Closed-form bounds for a C₂₂H₁₆ hydrocarbon with four hexagons in the Hubbard model

The molecule is C₂₂H₁₆, with the SMILES C(=Cc1cccc2ccc3ccccc3c12)c1ccccc1. Its 22 carbons, numbered in that order, have one π orbital each, and the 25 bonds are 1–2–…–16, 17–18–19–20–21–22, 1–17, 3–16, 7–16, 10–15 and 17–22. The Hamiltonian is H = −t Σ hᵢⱼ + U Σ nᵢ↑nᵢ↓, where hᵢⱼ = Σσ (c†ᵢσ cⱼσ + h.c.) hops along a bond. Here t = 1 and U = 8, so energies are in units of t.

We bracket E₀, the lowest energy of this finite lattice model with 22 π electrons, from the bond graph and its spectrum. Working figures are rounded, while bounds come from interval arithmetic.

Bounds are rounded outwards (lower ones down, upper ones up), and working figures to the nearest. Gaps and percentages come from the printed bounds, and a percentage after “at least” is rounded down.

The graph is bipartite, with the 11 atoms 1, 3, 5, 7, 9, 11, 13, 15, 18, 20 and 22 on one sublattice and 11 on the other, so by Lieb's theorem the ground state has spin 0. Its adjacency matrix A has no zero eigenvalues, and the eigenvalues are ±x, where y = x² solves y¹¹ − 25y¹⁰ + 266y⁹ − … − 100 = 0. So x = 2.4743, 2.1561, 1.9923, 1.6534, 1.4142, 1.2996, 1.1775, 1, 0.9120, 0.6498 and 0.4437. Dropping the repulsion gives E₀ ≥ −2Σx ≥ −30.346.

At half filling the repulsion equals 4Σ(nᵢ − 1)². Give each atom all of its repulsion and half of each hop. Its d neighbours act as one orbital with hopping √d/2, so that star's lowest energy is 2 − √(4 + d). With 16 of degree 2 and six of degree 3, E₀ ≥ −16×0.4495 − 6×0.6458 = −11.0668.

Langer and Mattis's bound splits H − 44 by spin, into two copies of Tσ + 2Σsᵢ(nᵢσ − ½), where Tσ is one spin's hopping and sᵢ = 2nᵢ,−σ − 1 = ±1 is conserved. With s the diagonal matrix of those signs, each is at least −½tr√(A² + 4 − 2(As + sA)). Changing sign on one sublattice reverses only the last term, so by concavity it can be dropped:
E₀ ≥ 44 − tr√(A² + 4) ≈ 44 − 2(3.1815 + 2.9409 + 2.8230 + 2.5949 + 2.4495 + 2.3852 + 2.3209 + 2.2361 + 2.1981 + 2.1029 + 2.0486) = −10.5632, and the certified bound is E₀ ≥ −10.564.

Counting closed walks avoids the eigenvalues. From tr A² = 50, Jensen's inequality gives E₀ ≥ 44 − 22√(25/11 + 4) ≥ −11.100. The graph has 25 bonds, 34 two-bond paths, 47 three-bond paths, six three-armed stars and four 6-cycles, so tr A⁴ = 2×25 + 4×34 = 186 and tr A⁶ = 2×25 + 12×34 + 6×47 + 12×6 + 12×4 = 860. The Gauss rule with these moments of y = x² has nodes at the roots of 398y² − 2405y + 2101, 1.0593 and 4.9834, with weights 15.1971 and 6.8029. It can only overestimate √(y + 4), whose fourth derivative is negative, so E₀ ≥ −10.573, which recovers 98% of the 0.536 that Jensen lost.

For upper bounds, let the two spins fill the negative levels of −A with opposite staggered potentials ±Δ. At Δ = 3.7, with ω = √(x² + Δ²), each eigenvalue ±x contributes −x²/ω to the hopping energy and Δ/ω to the total staggered moment.

x | eigenvalues | ω | x²/ω | Δ/ω
2.4743 | 2 | 4.451 | 1.375 | 0.831
2.1561 | 2 | 4.282 | 1.086 | 0.864
1.9923 | 2 | 4.202 | 0.945 | 0.881
1.6534 | 2 | 4.053 | 0.674 | 0.913
1.4142 | 2 | 3.961 | 0.505 | 0.934
1.2996 | 2 | 3.922 | 0.431 | 0.943
1.1775 | 2 | 3.883 | 0.357 | 0.953
1.0000 | 2 | 3.833 | 0.261 | 0.965
0.9120 | 2 | 3.811 | 0.218 | 0.971
0.6498 | 2 | 3.757 | 0.112 | 0.985
0.4437 | 2 | 3.727 | 0.053 | 0.993

The hopping energy is −12.034, and the moment per atom is m = 0.9303. Each atom's double occupancy is (1 − mᵢ²)/4, and uneven moments only lower the total, so this spin-density wave's repulsion is at most 44(1 − m²) ≈ 5.920, and E₀ ≤ −6.114. A self-consistent unrestricted determinant reaches −6.121, with |n↑ − n↓| = 0.94 (1, 2, 4, 5, 6, 8, 9, 11, 12, 13, 14, 18, 19, 20, 21, 22) and 0.91 (3, 7, 10, 15, 16, 17) on the atoms in brackets.

A product of singlets puts the six-electron ground state on the hexagons {3, 4, 5, 6, 7, 16}, {10, 11, 12, 13, 14, 15} and {17, 18, 19, 20, 21, 22} (at most −2.0481 each) and the two-electron one on 1–2 and 8–9 (4 − √20 = −0.4721 each). The other five bonds average to zero, so E₀ ≤ −7.088.

With the product of singlets, −10.564 ≤ E₀ ≤ −7.088, a gap of 49% of that state's binding energy from separate atoms. A matrix-product state of bond dimension 200 reaches −7.985, so at least 25% of that gap is on the upper side. Redoing the closed-form constructions at other U, with Δ retuned (to 0, the free determinant, for U ≤ 2), gives:

U | E₀ ≥ | ≤ spin-density wave | ≤ product of singlets | gap to the best of these
0.5 | −27.754 | −27.595 | −25.356 | 0.58%
1 | −25.466 | −24.845 | −22.926 | 2.5%
2 | −21.675 | −19.345 | −18.700 | 12%
4 | −16.356 | −11.538 | −12.662 | 29%
16 | −5.931 | −3.107 | −3.673 | 61%